Magnetization steps of spins 1 on a 14-site fragment of the body-centred cubic lattice

All 14 sites have spin s = 1. H = Σ J Sᵢ·Sⱼ over 21 bonds:
J = 1 on 1–2, 2–3, 2–4, 2–5, 3–6, 3–7, 4–6, 4–7, 5–7, 6–8, 7–8, 7–9, 8–10, 8–11, 8–12, 9–11, 9–12, 10–13, 11–13, 12–13, 13–14
Bound the lowest energy E(S) of each total spin. With M the total Sᶻ, which M are provably the ground state's in H − hM?

Bounds on E(S) are rounded outwards (lower ones down, upper ones up), and the largest ε is rounded up. Gaps, steps and percentages come from the printed numbers.

The polarized state has E(14) = 21×1 = 21. A magnon Σ uᵢS⁻ᵢ lowers this by ε if εuᵢ = Σⱼ J sⱼ(uᵢ − uⱼ). Here Σⱼ J sⱼ is 1 on {1,14}, 4 on {2,13}, 3 on {3,4,6,9,11,12}, 2 on {5,10} and 5 on {7,8}, which leads to ε(ε − 3)²(ε⁵ − 17ε⁴ + 107ε³ − 305ε² + 381ε − 161)(ε⁶ − 19ε⁵ + 133ε⁴ − 431ε³ + 665ε² − 449ε + 94) = 0. The largest ε is just under 7.4194. With each spin split into 2s spins 1/2, magnons are bosons whose hard cores and SᶻSᶻ repulsion (J > 0) only raise the energy, so E(14 − k) ≥ 21 − 7.4194k, and ε is the saturation field.

For S = 12, split H − 7M into solvable pieces, whose minima add up to a lower bound. S(A) sums the spins on the sites A, and a ⊗ b → c gives the sizes of two spins and of their sum. M′ is a piece's own M:
  (1/6) S₂·S₃ − (1/3)M′ is least at 1 ⊗ 1 → 1: (1/6)×(−1) − (1/3)×1 = −1/2; likewise S₂·S₄, S₁₁·S₁₃ and S₁₂·S₁₃
  (1/3) S₇·S₈ − (1/3)M′ is least at 1 ⊗ 1 → 0: (1/3)×(−2) − (1/3)×0 = −2/3
  S₂·S(1,5) − 3M′ is least at 1 ⊗ 2 → 2: −1 − 3×2 = −7; likewise S₁₃·S(10,14)
  (1/3) S₇·S(3,4) − M′ is least at 1 ⊗ 2 → 2: (1/3)×(−1) − 1×2 = −7/3; likewise S₈·S(11,12)
  (1/6) S₇·S(3,5) − (1/2)M′ is least at 1 ⊗ 2 → 2: (1/6)×(−1) − (1/2)×2 = −7/6; likewise S₇·S(4,5), S₈·S(10,11) and S₈·S(10,12)
  (1/3) S₇·S(3,5,9) − (4/3)M′ is least at 1 ⊗ 3 → 3: (1/3)×(−1) − (4/3)×3 = −13/3; likewise S₇·S(4,5,9), S₈·S(6,10,11) and S₈·S(6,10,12)
  (5/6) S(2,6)·S(3,4) − (10/3)M′ is least at 2 ⊗ 2 → 3: (5/6)×0 − (10/3)×3 = −10; likewise S(9,13)·S(11,12)
  (1/6) S(3,8)·S(6,7) − (1/2)M′ is least at 2 ⊗ 2 → 2: (1/6)×(−3) − (1/2)×2 = −3/2; likewise S(4,8)·S(6,7), S(7,11)·S(8,9) and S(7,12)·S(8,9)
Bonds in several pieces get their full J: 5/6 + 1/6 = 1 on 2–3, 3–6; 2×1/3 + 2×1/6 = 1 on 3–7, 5–7, 6–8; 1/3 + 4×1/6 = 1 on 7–8 (and bonds equivalent by symmetry). The pieces' fields total 3 on 1, 14; 10/3 + 3 + 2×1/3 = 7 on 2, 13; 10/3 + 4/3 + 1 + 2×1/2 + 1/3 = 7 on 3, 4, 11, 12; 3 + 2×4/3 + 2×1/2 = 20/3 on 5, 10; 10/3 + 2×4/3 + 2×1/2 = 7 on 6, 9; 2×4/3 + 1 + 6×1/2 + 1/3 = 7 on 7, 8. The field missing on single spins costs at most 2×4×1 + 2×(1/3)×1 = 26/3. The sum is −4×1/2 − 2/3 − 2×7 − 2×7/3 − 4×7/6 − 4×13/3 − 2×10 − 4×3/2 − 26/3 = −78, so at M = S, E(S) ≥ −78 + 7S.

A moment bound minimizes ⟨H⟩ requiring only ⟨O†O⟩ ≥ 0 for spin polynomials O of a given degree, and that S² acts as S(S+1) in the moments used. From degree 2 it also uses two facts about a sector's lowest state: ⟨[H, Sᵢ·Sⱼ×Sₖ]⟩ = 0, and ⟨[O, [H, O]]⟩ ≥ 0 for O = Σ c Sᵢ·Sⱼ. At S = 12 the sizes are 37 (<0.1 s) and 1303 (3 s) moments. Certified bounds on E(S), with the pieces retuned for each S:
S | multiplets | magnons ≥ | pieces ≥ | degree 1 ≥ | degree 2 ≥ | trial ≤
13 | 13 | 13.580 | 13.428 | −8.937 | 13.465 | 13.581
12 | 91 | 6.161 | 6.000 | −14.710 | 6.794 | 7.037
11 | 441 | −1.259 | −0.875 | −19.909 | 0.840 | 1.169
10 | 1638 | −8.678 | −6.889 | −24.532 | −4.489 | −4.115
9 | 4914 | −16.097 | −12.200 | −28.572 | −9.236 | −8.839
8 | 12,285 | −23.517 | −16.900 | −32.019 | −13.410 | −13.005
7 | 26,091 | −30.936 | −21.000 | −34.867 | −17.002 | −16.609
6 | 47,619 | −38.356 | −24.200 | −37.128 | −19.966 | −19.601
5 | 75,075 | −45.775 | −26.000 | −38.837 | −22.263 | −21.940
4 | 102,102 | −53.194 | −26.879 | −40.071 | −23.887 | −23.628
3 | 118,482 | −60.614 | −27.000 | −40.926 | −24.883 | −24.695
2 | 113,841 | −68.033 | −27.000 | −41.492 | −25.404 | −25.279
1 | 83,097 | −75.453 | −27.000 | −41.837 | −25.664 | −25.580
0 | 30,537 | −82.872 | −27.000 | −42.001 | −25.771 | −25.712

Relative to the spectrum's width, about 21 + 25.712 = 46.712, the worst gaps to the trial energies are 122% for magnons (at S = 0), 9.8% for pieces (at S = 6), 48% for degree 1 (at S = 13) and 0.87% for degree 2 (at S = 8).

M = S is lowest wherever its trial energy − hS is below the lower bound − hS′ of every other spin S′. That proves these steps below saturation:
  M = 0 between h = 0 and −25.664 + 25.712 = 0.048
  M = 2 between h = −25.279 + 25.664 = 0.385 and −24.883 + 25.279 = 0.396
  M = 3 between h = −24.695 + 25.404 = 0.709 and −23.887 + 24.695 = 0.808
  M = 4 between h = −23.628 + 24.883 = 1.255 and −22.263 + 23.628 = 1.365
  M = 5 between h = −21.94 + 23.887 = 1.947 and −19.966 + 21.94 = 1.974
  M = 12 between h = 7.037 − 0.84 = 6.197 and 13.58 − 7.037 = 6.543
  M = 13 between h = 13.581 − 6.794 = 6.787 and 21 − 13.581 = 7.419
The widest of these, at 13/14 of the full M, spans 8.5% of the saturation field. The table leaves M = 1, 6, 7, 8, 9, 10 and 11 undecided. The graph is bipartite, so Lieb–Mattis gives S = 0 at h = 0 without any numerics.